Closed-form bounds for 2,2′-binaphthyl in the Hubbard model

The molecule is C₂₀H₁₄, with the SMILES c1ccc2cc(-c3ccc4ccccc4c3)ccc2c1. Its 20 carbons, numbered in that order, have one π orbital each, and the 23 bonds are 1–2–…–16, 17–18–19–20, 1–20, 4–19, 6–17, 7–16 and 10–15. The Hamiltonian is H = −t Σ hᵢⱼ + U Σ nᵢ↑nᵢ↓, where hᵢⱼ = Σσ (c†ᵢσ cⱼσ + h.c.) hops along a bond. Here t = 1 and U = 2, so energies are in units of t.

We bracket E₀, the lowest energy of this finite lattice model with 20 π electrons, from the bond graph and its spectrum. Working figures are rounded, while bounds come from interval arithmetic.

Bounds are rounded outwards (lower ones down, upper ones up), and working figures to the nearest. Gaps and percentages come from the printed bounds, and a percentage after “at least” is rounded down.

The graph is bipartite, with the 10 atoms 1, 3, 5, 7, 9, 11, 13, 15, 17 and 19 on one sublattice and 10 on the other, so by Lieb's theorem the ground state has spin 0. Its adjacency matrix A has no zero eigenvalues, and the eigenvalues are ±x, where y = x² solves y¹⁰ − 23y⁹ + 221y⁸ − … + 81 = 0. So x = 2.4195, 2.2700, 1.8862, 1.5094, 1.3359, 1.2798, 1.1332, 0.8592, 0.6641 and 0.5206. Dropping the repulsion gives E₀ ≥ −2Σx ≥ −27.756.

At half filling the repulsion equals Σ(nᵢ − 1)². Give each atom all of its repulsion and half of each hop. Its d neighbours act as one orbital with hopping √d/2, so that star's lowest energy is 0.5 − √(0.25 + d). With 14 of degree 2 and six of degree 3, E₀ ≥ −14×1.0000 − 6×1.3028 = −21.8168.

Langer and Mattis's bound splits H − 10 by spin, into two copies of Tσ + 0.5Σsᵢ(nᵢσ − ½), where Tσ is one spin's hopping and sᵢ = 2nᵢ,−σ − 1 = ±1 is conserved. With s the diagonal matrix of those signs, each is at least −½tr√(A² + 0.25 − 0.5(As + sA)). Changing sign on one sublattice reverses only the last term, so by concavity it can be dropped:
E₀ ≥ 10 − tr√(A² + 0.25) ≈ 10 − 2(2.4706 + 2.3244 + 1.9513 + 1.5901 + 1.4264 + 1.3740 + 1.2386 + 0.9941 + 0.8313 + 0.7218) = −19.8452, and the certified bound is E₀ ≥ −19.846.

Counting closed walks avoids the eigenvalues. From tr A² = 46, Jensen's inequality gives E₀ ≥ 10 − 20√(23/10 + 0.25) ≥ −21.938. The graph has 23 bonds, 32 two-bond paths, 44 three-bond paths, six three-armed stars and four 6-cycles, so tr A⁴ = 2×23 + 4×32 = 174 and tr A⁶ = 2×23 + 12×32 + 6×44 + 12×6 + 12×4 = 814. The Gauss rule with these moments of y = x² has nodes at the roots of 341y² − 2069y + 1792, 1.0467 and 5.0208, with weights 13.6925 and 6.3075. It can only overestimate √(y + 0.25), whose fourth derivative is negative, so E₀ ≥ −20.073, which recovers 89% of the 2.092 that Jensen lost.

From above, the free determinant has double occupancy 1/4 on each atom, so E₀ ≤ 10 − 2Σx ≤ −17.755.

The free determinant Φ can also be mixed with Σ(nᵢ↑ − ½)(nᵢ↓ − ½)Φ. Φ's bond orders pᵢⱼ = (sign A)ᵢⱼ are 0.603 (1–2), 0.721 (1–20), 0.724 (2–3), 0.552 (3–4), 0.565 (4–5), 0.514 (4–19), 0.671 (5–6), 0.375 (6–7), 0.557 (6–17), 0.737 (8–9), 0.547 (9–10) and 0.559 (10–11) up to symmetry. Before rounding, they have Σp⁴ = 3.5661 over all pairs and Σp³ = 5.3996 over bonds. By Wick's theorem the new state has norm² v = (20 + 2×3.5661)/16 = 1.6958, and lies (27.7558 + 2×5.3996)/(4v) = 5.6839 above Φ. This two-state mixture has about −17.7558 + 2.84195 − √(2.84195² + 4v), and gives E₀ ≤ −18.768.

With the two-state mixture, −19.846 ≤ E₀ ≤ −18.768, a gap of 5.7% of that state's binding energy from separate atoms. A matrix-product state of bond dimension 200 reaches −19.057, so at least 26% of that gap is on the upper side. The ground state is also a trial state at any other U′, with energy E₀ + (U′ − 2)D, where D = Σ⟨nᵢ↑nᵢ↓⟩. Langer and Mattis's bound is −25.397 at U′ = 0.5 and −16.004 at U′ = 3.5, so (−16.004 + 19.057)/1.5 ≤ D ≤ (−19.057 + 25.397)/1.5. The mean double occupancy D/20 therefore lies between 0.101 and 0.212.